Weighted Anderson clusters for the spin-(½, 2, ½) Heisenberg three-leg ladder

Each cell n ∈ ℤ has spins aₙ, bₙ and cₙ of lengths ½, 2 and ½ (ħ = 1), and

H = Σₙ [aₙ·aₙ₊₁ + bₙ·bₙ₊₁ + cₙ·cₙ₊₁ + 2 (aₙ·bₙ + bₙ·cₙ)].

Bound the ground-state energy per cell, e, by sharing each coupling among its copies in a finite cluster, equally and then optimally.

Gaps and percentage ranges come from the printed, rounded bounds, and the ranges are rounded outwards (lower ends down, upper ends up).

If the translates of K add up to H, then e is at least K's lowest level. All bounds are verified and rounded outwards. On the consecutive sites a₁, b₁, c₁, a₂, b₂, c₂ (written a₁…c₂), equal shares give

K = a₁·a₂ + b₁·b₂ + c₁·c₂ + a₁·b₁ + a₂·b₂ + b₁·c₁ + b₂·c₂.

The lowest sectors of K begin at −11.420 for total spin 0 (6 multiplets), −10.481 for 1 (14), −8.601 for 2 (16) and −5.773 for 3 (15). The lowest is a root of 8λ³ + 156λ² + 822λ + 957. So e ≥ −11.420.

On b₁…b₃, equal shares give

K = a₂·a₃ + (1/2) (b₁·b₂ + b₂·b₃) + c₁·c₂ + a₂·b₂ + a₃·b₃ + b₁·c₁ + b₂·c₂.

The lowest sectors of K begin at −8.377 for total spin 0 (16 multiplets), −9.493 for 1 (45), −10.6323 for 2 (62) and −8.904 for 3 (61). So e ≥ −10.633.

The lowest multiplet has ⟨a₂·b₂⟩ = −1.31 and ⟨a₃·b₃⟩ = −1.41; ⟨b₁·c₁⟩ = −1.41 and ⟨b₂·c₂⟩ = −1.31. To first order, moving part of a positive coupling to a copy with a higher mean raises the level. Optimizing and rounding gives

K = a₂·a₃ + 0.5 b₁·b₂ + 0.5 b₂·b₃ + c₁·c₂ + 1.5 a₂·b₂ + 0.5 a₃·b₃ + 0.5 b₁·c₁ + 1.5 b₂·c₂.

The lowest sectors of K begin at −8.484 for total spin 0, −9.516 for 1, −10.5752 for 2 and −9.330 for 3. So e ≥ −10.576. This cluster's −10.575 in the table below uses the shares before rounding.

Matrix-product states of bond dimension χ give e ≤ −9.760 (χ = 2), −10.030 (χ = 4), −10.136 (χ = 8), −10.165 (χ = 16), −10.178 (χ = 32) and −10.180 (χ = 48). For 7 of the 13 clusters tried, picked by their results, the table has the lower bound with equal shares, that level's total spin, and the bound with optimized shares. A gap is the distance to −10.180 as a fraction of |e| ≈ 10.180.

cluster | spins | states | equal shares | total spin | gap | optimized | gap | time
a₁…c₂ | 6 | 400 | −11.420 | 0 | 12% | −11.420 | 12% | 0.01 s
b₁…b₃ | 7 | 2000 | −10.633 | 2 | 4.4% | −10.575 | 3.9% | 0.04 s
c₁…a₄ | 8 | 1600 | −11.213 | 0 | 10% | −11.193 | 10% | 0.06 s
a₁…b₃ | 8 | 4000 | −10.617 | 3/2 | 4.3% | −10.535 | 3.5% | 0.1 s
b₁…c₃ | 8 | 4000 | −10.617 | 3/2 | 4.3% | −10.535 | 3.5% | 0.1 s
b₁…a₄ | 9 | 8000 | −10.568 | 2 | 3.8% | −10.498 | 3.1% | 0.3 s
a₁…a₄ | 10 | 16000 | −10.572 | 3/2 | 3.9% | −10.484 | 3.0% | 1 s

So −10.484 ≤ e ≤ −10.180. The lower bound comes from the row a₁…a₄, whose shares are listed below. On a₁…b₃ optimizing gains 0.082. With the rest kept equal, reweighting aₙ·aₙ₊₁ and bₙ·bₙ₊₁ alone recovers 2% of the unrounded gain; aₙ·bₙ and bₙ·cₙ alone, 99.5% (separate gains need not add up).

On a₁…a₄, the rounded shares below, listed from left to right, prove e ≥ −10.484. At the optimum, some state of the lowest level gives all copies of a term one mean. The means are uncertified.

term | copies' means at equal shares | new shares | common mean at the optimum | trial state
aₙ·aₙ₊₁ | −0.28, −0.27, −0.24 | 0.23, 0.45, 0.32 | −0.266 | −0.256
bₙ·bₙ₊₁ | −4.59, −4.59 | 0.49, 0.51 | −4.488 | −4.218
cₙ·cₙ₊₁ | −0.30, −0.30 | 0.49, 0.51 | −0.284 | −0.256
aₙ·bₙ | −1.42, −1.28, −1.39 | 0.22, 1.27, 0.51 | −1.364 | −1.363
bₙ·cₙ | −1.40, −1.26, −1.40 | 0.26, 1.41, 0.33 | −1.359 | −1.363

The classical energy is −8.5, so fluctuations deepen it by 19.7 to 23.4%. Linear spin-wave theory gives −10.0652, above [−10.484, −10.180].

With coupling J on aₙ·bₙ and bₙ·cₙ, the cluster b₁…b₃ has these rounded best shares. The upper bounds use χ ≤ 16.

J | equal-share bound | shares of bₙ·bₙ₊₁ | aₙ·bₙ | bₙ·cₙ | e ≥ | e ≤
0.5 | −6.988 | 0.5, 0.5 | 0.4, 0.1 | 0.1, 0.4 | −6.967 | −6.409
1 | −8.044 | 0.5, 0.5 | 0.75, 0.25 | 0.25, 0.75 | −8.003 | −7.557
3 | −13.427 | 0.5, 0.5 | 2.25, 0.75 | 0.75, 2.25 | −13.370 | −12.955
4 | −16.303 | 0.5, 0.5 | 3, 1 | 1, 3 | −16.249 | −15.825